Free energy of the Ising model with couplings of both signs on the stacked trellis lattice with two types of bond

The infinite stacked trellis lattice has sites A and B in each cell (x,y,z). With a bare letter meaning cell 0, the bonds of type 1 are the translates of A–A(1,0,0), A–B, A–B(−1,0,0), A–B(0,−1,0) and B–B(1,0,0); those of type 2 are the translates of A–A(0,0,1) and B–B(0,0,1). Each site has a spin + or −, and δᵢⱼ is 1 for equal spins and 0 otherwise. The Boltzmann weight has a factor (6/5)^δᵢⱼ for each bond of type 1 and (2/3)^δᵢⱼ for each bond of type 2. Up to a shift of the energy's zero, that is H = −ΣJσᵢσⱼ with βJ₁ = 0.091 and βJ₂ = −0.203. Z sums these weights on a box of N sites with free boundaries. Bound p = lim (ln Z)/N, which is −βf per site.

Bounds are rounded outwards (lower ones down, upper ones up). Gaps and percentages come from the printed numbers.

The best product state found is uniform. By Gibbs–Bogoliubov, p is at least any state's entropy plus its mean log weight, here ln 2 + (5/4) ln(6/5) + (1/2) ln(2/3), so p ≥ 0.7183.

Order the sites by z, then y, then x, then letter, and write the weight as a product of one factor W per site, which depends on that site and on a few earlier ones, its shield. Summing over the last site turns its W into a number R(shield), and so on backwards, so each site multiplies Z by between min R and max R. Moving a positive factor from some sites in one W to their translates in another leaves p unchanged, and can make R more even. Each site is numbered 0, and its shield 1, 2, … is the first k of its list, but always includes those before the semicolon, with which it interacts.
A: B(−1,0,0), A(−1,0,0), B(0,−1,0), A(0,0,−1); B(0,0,−1), A(1,0,−1), B(1,−1,0), B(1,0,−1), A(2,0,−1), A(0,1,−1), B(2,−1,0), B(−2,0,0), B(−1,−1,0), B(2,0,−1)
B: A, B(−1,0,0), B(0,0,−1); B(1,0,−1), A(1,0,−1), A(0,1,−1), B(1,−1,0), A(2,0,−1), A(1,1,−1), B(2,0,−1), B(0,1,−1), B(−1,1,−1), A(−1,1,−1), B(2,−1,0)
Shield states are listed up to reversing all spins.

With nothing moved, only the sites that interact with site 0 matter.
A: W = (6/5)^(δ₀₁ + δ₀₂ + δ₀₃) · (2/3)^δ₀₄, so R(++++) = 144/125 + 1 = 269/125, R(+++−) = 216/125 + 2/3 = 898/375, R(++−+) = R(+−++) = R(+−−−) = 24/25 + 6/5 = 54/25, R(++−−) = R(+−+−) = R(+−−+) = 36/25 + 4/5 = 56/25.
B: W = (6/5)^(δ₀₁ + δ₀₂) · (2/3)^δ₀₃, so R(+++) = 24/25 + 1 = 49/25, R(++−) = 36/25 + 2/3 = 158/75, R(+−+) = R(+−−) = 4/5 + 6/5 = 2.
Hence 269/125 × 49/25 ≤ e^(2p) ≤ 898/375 × 158/75, and 0.719 ≤ p ≤ 0.810.

At k = 4, move factors from 1,2 of B to 0,1 of A and 2,3 of B to 0,4 of B.
A: W = (6/5)^(δ₀₁ + δ₀₂ + δ₀₃) · (2/3)^δ₀₄ · (39/38)^δ₀₁, so R(++++) = 1.182 + 1 = 2.182, R(+++−) = 1.773 + 0.667 = 2.440, R(++−+) = R(+−++) = 0.985 + 1.200 = 2.185, R(++−−) = R(+−+−) = 1.478 + 0.800 = 2.278, R(+−−+) = 0.821 + 1.440 = 2.261, R(+−−−) = 1.232 + 0.960 = 2.192.
B: W = (6/5)^(δ₀₁ + δ₀₂) · (2/3)^δ₀₃ · (38/39)^δ₁₂ · (22/23)^(δ₀₄ − δ₂₃), so R(++++) = 1.954, R(+++−) = 1.952, R(++−+) = 1.992, R(++−−) = 2.024, R(+−++) = 1.965, R(+−+−) = 0.800 + 1.148 = 1.948, R(+−−+) = 2.036, R(+−−−) = 1.255 + 0.800 = 2.055.
Hence, rounding outwards, 2.182 × 1.947 ≤ e^(2p) ≤ 2.441 × 2.055, and 0.723 ≤ p ≤ 0.807.

At k = 5, move factors from 1,2 of A to 0,1 of B; 1,4 of A to 0,5 of B; 1,2 of B to 0,1 of A; 1,3 of B to 0,5 of A and 2,3 of B to 0,4 of B.
A: W = (6/5)^(δ₀₁ + δ₀₂ + δ₀₃) · (2/3)^δ₀₄ · (25/26)^δ₁₂ · (24/23)^δ₁₄ · (43/42)^δ₀₁ · (24/25)^δ₀₅, so R(+++++) = 2.139, R(++++−) = 2.147, R(+++−+) = 2.274, R(+++−−) = 2.316, R(++−++) = 2.151, R(++−+−) = 2.142, R(++−−+) = 1.361 + 0.769 = 2.130, R(++−−−) = 2.156, R(+−+++) = 2.237, R(+−++−) = 2.228, R(+−+−+) = 2.215, R(+−+−−) = 2.242, R(+−−++) = 0.820 + 1.503 = 2.323, R(+−−+−) = 2.297, R(+−−−+) = 2.139, R(+−−−−) = 2.150.
B: W = (6/5)^(δ₀₁ + δ₀₂) · (2/3)^δ₀₃ · (26/25)^δ₀₁ · (23/24)^δ₀₅ · (42/43)^δ₁₂ · (25/24)^δ₁₃ · (28/29)^(δ₀₄ − δ₂₃), so R(+++++) = 2.027, R(++++−) = 2.026, R(+++−+) = 2.026, R(+++−−) = 2.027, R(++−++) = 1.3535 + 0.6512 ≈ 2.005, R(++−+−) = 2.036, R(++−−+) = 2.031, R(++−−−) = 1.4628 + 0.6025 ≈ 2.065, R(+−+++) = 2.052, R(+−++−) = 2.035, R(+−+−+) = 2.037, R(+−+−−) = 2.023, R(+−−++) = 2.025, R(+−−+−) = 2.042, R(+−−−+) = 2.039, R(+−−−−) = 2.059.
Hence, rounding outwards, 2.130 × 2.004 ≤ e^(2p) ≤ 2.324 × 2.066, and 0.725 ≤ p ≤ 0.785.

Next, arbitrary moved factors are optimized for each side separately, the lower one by a local search. The upper bound is then the Markov entropy decomposition, which replaces the entropy per site by that of a site given its shield. Gaps are relative to Δ = p − 0.7183, the gain over uniformly random states, which is 0.0331 at the midpoint of the best bounds.
k | shield states | p ≥ | p ≤ | gap/Δ | time
3 | 12 | 0.725 | 0.791 | 199% | 0.08 s
4 | 16 | 0.725 | 0.787 | 187% | 0.09 s
5 | 32 | 0.734 | 0.775 | 124% | 0.1 s
6 | 64 | 0.743 | 0.763 | 60% | 0.1 s
8 | 256 | 0.746 | 0.758 | 36% | 0.1 s
10 | 1,024 | 0.7485 | 0.7550 | 20% | 0.3 s
12 | 4,096 | 0.7490 | 0.7539 | 15% | 2 s
14 | 16,384 | 0.7497 | 0.7530 | 10% | 16 s

Adding A(1,0,−1) for A and A(0,1,−1) for B at k = 6 divides the gap by 2.1, while adding B(1,0,−1) for B at k = 4 removes 6.1% of it. The Bethe approximation, 0.7491, lies 1.8% of Δ below the best lower bound. At k = 8, the upper bound is 0.810 with nothing moved, no better with one-site factors and 0.758 with pairs, as with all factors.

The local distribution that attains the k = 14 upper bound has, uncertified, ⟨δᵢⱼ⟩ = 0.569 on type 1 and ⟨δᵢⱼ⟩ = 0.387 on type 2, against 0.500 and 0.500 in the product state. With the weight (2/3)^(δᵢⱼ) changed to w^(δᵢⱼ), the bounds on p are these.
w | product state ≥ | k = 8 ≥ | k = 8 ≤
1/3 | 0.507 | 0.521 | 0.560
1/2 | 0.588 | 0.640 | 0.660
3/5 | 0.665 | 0.705 | 0.719
2/3 | 0.718 | 0.746 | 0.758
3/4 | 0.777 | 0.7963 | 0.8037
4/5 | 0.809 | 0.8248 | 0.8308
7/8 | 0.854 | 0.8662 | 0.8704